Free energy of the Ising model with couplings of both signs on the close-packed triangular bilayer with two types of bond

The infinite close-packed triangular bilayer has sites A and B in each cell (x,y). With a bare letter meaning cell 0, the bonds of type 1 are the translates of A–A(1,0), A–A(0,1), A–A(1,−1), A–B, A–B(−1,0) and A–B(0,−1); those of type 2 are the translates of B–B(1,0), B–B(0,1) and B–B(1,−1). Each site has a spin + or −, and δᵢⱼ is 1 for equal spins and 0 otherwise. The Boltzmann weight has a factor (5/6)^δᵢⱼ for each bond of type 1 and (3/2)^δᵢⱼ for each bond of type 2. Up to a shift of the energy's zero, that is H = −ΣJσᵢσⱼ with βJ₁ = −0.091 and βJ₂ = 0.203. Z sums these weights on a box of N sites with free boundaries. Bound p = lim (ln Z)/N, which is −βf per site.

Bounds are rounded outwards (lower ones down, upper ones up). Gaps and percentages come from the printed numbers.

Give the states +, − independent probabilities (4/7, 3/7) on A; (1/7, 6/7) on B. By Gibbs–Bogoliubov, p is at least any state's entropy plus its mean log weight, here 0.5465 + (141/98) ln(5/6) + (111/98) ln(3/2), so p ≥ 0.7434.

Order the sites by y, then x, then letter, and write the weight as a product of one factor W per site, which depends on that site and on a few earlier ones, its shield. Summing over the last site turns its W into a number R(shield), and so on backwards, so each site multiplies Z by between min R and max R. Moving a positive factor from some sites in one W to their translates in another leaves p unchanged, and can make R more even. Each site is numbered 0, and its shield 1, 2, … is the first k of its list, but always includes those before the semicolon, with which it interacts.
A: B(−1,0), A(−1,0), A(1,−1), B(0,−1), A(0,−1); B(1,−1), A(2,−1), B(2,−1), B(−2,0), B(3,−1), A(3,−1), A(−2,0)
B: A, B(−1,0), B(1,−1), B(0,−1); B(2,−1), A(2,−1), A(1,−1), B(3,−1), B(−2,0), A(3,−1), A(−1,0), B(4,−1)
Shield states are listed up to reversing all spins.

With nothing moved, only the sites that interact with site 0 matter.
A: W = (5/6)^(δ₀₁ + δ₀₂ + δ₀₃ + δ₀₄ + δ₀₅), so R(+++++) = 0.402 + 1 = 1.402, R(++++−) = R(+++−+) = R(++−++) = R(+−+++) = R(+−−−−) = 0.4823 + 0.8333 ≈ 1.316, and otherwise R = 1.273.
B: W = (5/6)^δ₀₁ · (3/2)^(δ₀₂ + δ₀₃ + δ₀₄), so R(++++) = 45/16 + 1 = 61/16, R(+++−) = R(++−+) = R(+−++) = 15/8 + 3/2 = 27/8, R(++−−) = R(+−+−) = R(+−−+) = 5/4 + 9/4 = 7/2, R(+−−−) = 5/6 + 27/8 = 101/24.
Hence, rounding outwards, 1.273 × 27/8 ≤ e^(2p) ≤ 1.402 × 101/24, and 0.728 ≤ p ≤ 0.888.

At k = 4, move factors from 2,5 of A to 0,3 of A; 3,4 of A to 0,1 of A; 2,4 of B to 0,3 of B; 3,4 of B to 0,2 of B and 2,4 of A to 1,3 of B.
A: W = (5/6)^(δ₀₁ + δ₀₂ + δ₀₃ + δ₀₄ + δ₀₅) · (30/29)^(δ₀₃ − δ₂₅) · (33/32)^(δ₀₁ − δ₃₄) · (28/29)^δ₂₄, so R(+++++) = 1.293, R(++++−) = 1.262, R(+++−+) = 1.303, R(+++−−) = 1.312, R(++−++) = 1.269, R(++−+−) = 1.270, R(++−−+) = 1.233, R(++−−−) = 1.275, R(+−+++) = 1.307, R(+−++−) = 1.230, R(+−+−+) = 1.267, R(+−+−−) = 1.232, R(+−−++) = 0.597 + 0.718 = 1.315, R(+−−+−) = 1.271, R(+−−−+) = 1.231, R(+−−−−) = 0.7778 + 0.4515 ≈ 1.229.
B: W = (5/6)^δ₀₁ · (3/2)^(δ₀₂ + δ₀₃ + δ₀₄) · (11/10)^(δ₀₃ − δ₂₄) · (9/8)^(δ₀₂ − δ₃₄) · (29/28)^δ₁₃, so R(++++) = 3.750, R(+++−) = 3.957, R(++−+) = 1.918 + 1.500 = 3.418, R(++−−) = 3.450, R(+−++) = 3.452, R(+−+−) = 3.678, R(+−−+) = 4.034, R(+−−−) = 0.673 + 3.375 = 4.048.
Hence, rounding outwards, 1.229 × 3.417 ≤ e^(2p) ≤ 1.316 × 4.049, and 0.717 ≤ p ≤ 0.837.

At k = 5, move factors from 3,4 of A to 0,1 of A; 1,2 of A to 0,1 of B; 2,3 of B to 0,5 of B; 2,4 of B to 0,3 of B; 3,4 of B to 0,2 of B and 2,4 of A to 1,3 of B.
A: W = (5/6)^(δ₀₁ + δ₀₂ + δ₀₃ + δ₀₄ + δ₀₅) · (31/30)^(δ₀₁ − δ₃₄) · (33/34)^δ₁₂ · (29/30)^δ₂₄, so R(+++++) = 1.285, R(++++−) = 0.452 + 0.757 = 1.209, R(+++−+) = 1.292, R(+++−−) = 1.254, R(++−++) = 1.249, R(++−+−) = 1.213, R(++−−+) = 1.214, R(++−−−) = 1.218, R(+−+++) = 1.289, R(+−++−) = 1.251, R(+−+−+) = 1.249, R(+−+−−) = 1.253, R(+−−++) = 1.292, R(+−−+−) = 0.7176 + 0.5787 ≈ 1.296, R(+−−−+) = 1.213, R(+−−−−) = 1.257.
B: W = (5/6)^δ₀₁ · (3/2)^(δ₀₂ + δ₀₃ + δ₀₄) · (34/33)^δ₀₁ · (13/12)^(δ₀₅ − δ₂₃) · (10/9)^(δ₀₃ − δ₂₄) · (9/8)^(δ₀₂ − δ₃₄) · (30/29)^δ₁₃, so R(+++++) = 3.762, R(++++−) = 3.595, R(+++−+) = 3.930, R(+++−−) = 3.858, R(++−++) = 3.619, R(++−+−) = 1.956 + 1.625 = 3.581, R(++−−+) = 3.617, R(++−−−) = 3.695, R(+−+++) = 3.690, R(+−++−) = 3.655, R(+−+−+) = 3.800, R(+−+−−) = 3.885, R(+−−++) = 3.884, R(+−−+−) = 4.001, R(+−−−+) = 3.802, R(+−−−−) = 0.634 + 3.375 = 4.009.
Hence, rounding outwards, 1.209 × 3.580 ≤ e^(2p) ≤ 1.297 × 4.010, and 0.732 ≤ p ≤ 0.825.

Next, arbitrary moved factors are optimized for each side separately, the lower one by a local search. The upper bound is then the Markov entropy decomposition, which replaces the entropy per site by that of a site given its shield. Gaps are relative to Δ = p − 0.7238, the gain over uniformly random states, which is 0.0558 at the midpoint of the best bounds.
k | shield states | p ≥ | p ≤ | gap/Δ | time
4 | 24 | 0.758 | 0.811 | 95% | 0.1 s
5 | 32 | 0.763 | 0.796 | 59% | 0.2 s
6 | 64 | 0.764 | 0.794 | 54% | 0.2 s
7 | 128 | 0.770 | 0.789 | 34% | 0.3 s
8 | 256 | 0.772 | 0.788 | 29% | 0.5 s
9 | 512 | 0.7757 | 0.7839 | 15% | 1 s
10 | 1,024 | 0.7758 | 0.7833 | 13% | 6 s
11 | 2,048 | 0.7758 | 0.7831 | 13% | 32 s
12 | 4,096 | 0.7770 | 0.7822 | 9.3% | 13 s

Adding B(−2,0) for A and B(−2,0) for B at k = 9 divides the gap by 2.0, while adding A(3,−1) for A and A(−1,0) for B at k = 11 removes 2.7% of it. The Bethe approximation, 0.7671, lies 18% of Δ below the best lower bound. At k = 9, the upper bound is 0.888 with nothing moved, no better with one-site factors, 0.7851 with pairs, no better with triples and 0.7839 with four-site factors, as with all factors.

The local distribution that attains the k = 12 upper bound has, uncertified, ⟨δᵢⱼ⟩ = 0.455 on type 1 and ⟨δᵢⱼ⟩ = 0.693 on type 2, against 0.480 and 0.755 in the product state. With the weight (3/2)^(δᵢⱼ) changed to w^(δᵢⱼ), w = 5/4 gives p ≤ 0.6102 and w = 9/5 gives p ≤ 0.9966. As p is convex in ln w, with slope (3/2)⟨δᵢⱼ⟩ on type 2, chords to p ≥ 0.7770 prove 0.60 ≤ ⟨δᵢⱼ⟩ ≤ 0.81, averaged over bonds of type 2.